The first gap of a non-separable three-dimensional optical lattice, without searching the zone

An atom in the infinite continuum has H = −(∂x² + ∂y² + 1.5∂z²) + V, of period 2π in each coordinate, with

V = −1.5 C₁ − 2 C₂ − 2.5 C₃ − 0.4 C₄ + C₅ + 0.5 C₆ − 0.8 C₇
C₁ = cos x
C₂ = cos y
C₃ = cos z
C₄ = cos 2z
C₅ = cos x cos y cos z
C₆ = cos x cos 2z
C₇ = cos x cos 2y cos z

All quantities are dimensionless, and Eₙ(k) is the nth Bloch level. Bound Δ = min E₂(k) − max E₁(k).

Bounds are rounded outwards (lower ones down, upper ones up). Percentages and bounds on Δ come from the printed numbers.

First compare with separable potentials. For factors in [−1, 1], a product falls short of 1 by at most the sum of their shortfalls, and is at most the mean of their squares. Both bounds are exact at the origin:

−2 + cos x + cos y + cos z ≤ C₅ ≤ 1/2 + (1/6) cos 2x + (1/6) cos 2y + (1/6) cos 2z
−1 + cos x + cos 2z ≤ C₆ ≤ 1/2 + (1/4) cos 2x + (1/4) cos 4z
−2 + cos x + cos 2y + cos z ≤ C₇ ≤ 1/2 + (1/6) cos 2x + (1/6) cos 4y + (1/6) cos 2z
V ≥ V₋ = −2.9 − (2/15) cos 2x − cos y − (2/15) cos 4y − 1.5 cos z − (1/30) cos 2z
V ≤ V₊ = 2.35 − 2.3 cos x + (7/24) cos 2x − 2 cos y − (19/30) cos 2y − 3.3 cos z − (7/30) cos 2z + 0.125 cos 4z

Their bands are sums of one-dimensional bands, whose edges are periodic or antiperiodic levels. Leaving out the constants:

axis | V₋: band 1 starts above | V₋: band 2 starts above | V₊: band 1 ends below
x | −0.003 | 0.247 | −1.197
y | −0.380 | 0.595 | −1.306
z | −0.574 | 0.900 | −1.905

So E₁ ≤ 2.35 − 1.197 − 1.306 − 1.905 = −2.058 and, exciting along x, E₂ ≥ −2.9 + 0.247 − 0.38 − 0.574 = −3.607. These bounds overlap, so they don't decide whether there is a gap.

Next put walls at x, y, z = ±π. Every Bloch state is allowed by free (Neumann) walls, and every state within hard (Dirichlet) walls obeys any Bloch condition. So at all k, E₂ is at least the second free level N₂, and E₁ at most the first hard level D₁. The box's states separate by parity. Term by term V ≥ −(1.5×1 + 2×1 + 2.5×1 + 0.4×1 + 1×1 + 0.5×1 + 0.8×1) = −8.7, and subdividing the cell proves V ≥ v = −5.71.

The factor cosⁿ(x/2) vanishes on the walls, and has ⟨−∂x²⟩ = n²/(8n − 4) and ⟨cos hx⟩ = n!²/[(n − h)!(n + h)!]. The product with n = 2, 3 and 3 has kinetic energy 1/3 + 9/20 + 27/40, and ⟨C₁⟩ = 2/3, ⟨C₂⟩ = 3/4, ⟨C₃⟩ = 3/4, ⟨C₄⟩ = 3/10, ⟨C₅⟩ = 3/8, ⟨C₆⟩ = 1/5 and ⟨C₇⟩ = 3/20. So D₁ ≤ −2.681.

N₂ is the least of the second all-even free level and the other parities' lowest ones.

In large bases of sines and cosines, Ritz's method and a Schur complement, with V ≥ −5.71 on the omitted functions, give:

walls | first function | its energy | lowest level | second level
free | 1 | 0 | [−2.821, −2.820] | [−1.188, −1.187]
free | sin(z/2) | 1.625 | [−0.822, −0.821] | –
free | sin(y/2) | 1.25 | [−1.246, −1.245] | –
free | sin(x/2) | 1 | [−1.85846, −1.85845] | –
free | sin(y/2) sin(z/2) | 2.875 | [0.814, 0.815] | –
free | sin(x/2) sin(z/2) | 2.625 | [0.614, 0.615] | –
free | sin(x/2) sin(y/2) | 2.25 | [−0.226, −0.225] | –
free | sin(x/2) sin(y/2) sin(z/2) | 3.75 | [2.258, 2.259] | –
hard | cos(x/2) cos(y/2) cos(z/2) | −2 | [−2.76048, −2.76047] | –

So N₂ ≥ −1.85846, from the sin(x/2) level, D₁ ≤ −2.76047, and Δ ≥ 0.90201. Conversely, E₂ ≤ −1.85845 at k = (1/2, 0, 0) and E₁ ≥ −2.76048 at (1/2, 1/2, 1/2), so Δ ≤ 0.90203. Reflected in the walls, a box's states are Bloch states, and here the walls lose nothing within the precision. Smaller bases, with at least one function for each level, fall short of that upper bound on Δ as follows.

kinetic energy up to | free functions | N₂ ≥ | D₁ ≤ | Δ ≥ | relative shortfall | time
1 | 10 | −5.13 | −1.99 | −3.14 | 448% | 35 ms
2.5 | 28 | −4.14 | −1.99 | −2.15 | 338% | 0.1 s
5 | 65 | −2.22 | −2.67 | 0.45 | 50% | 42 ms
10 | 158 | −1.867 | −2.756 | 0.889 | 1.4% | 59 ms
20 | 400 | −1.85853 | −2.76037 | 0.90184 | 0.021% | 0.1 s
40 | 1050 | −1.85846 | −2.76047 | 0.90201 | 0.0022% | 0.6 s

Moving one pair of walls to 0 and 2π gives N₂ ≥ −2.789 and D₁ ≤ −1.843 for x; N₂ ≥ −2.813 and D₁ ≤ −1.201 for y; N₂ ≥ −2.802 and D₁ ≤ −0.806 for z. Each of these fails to separate the bands.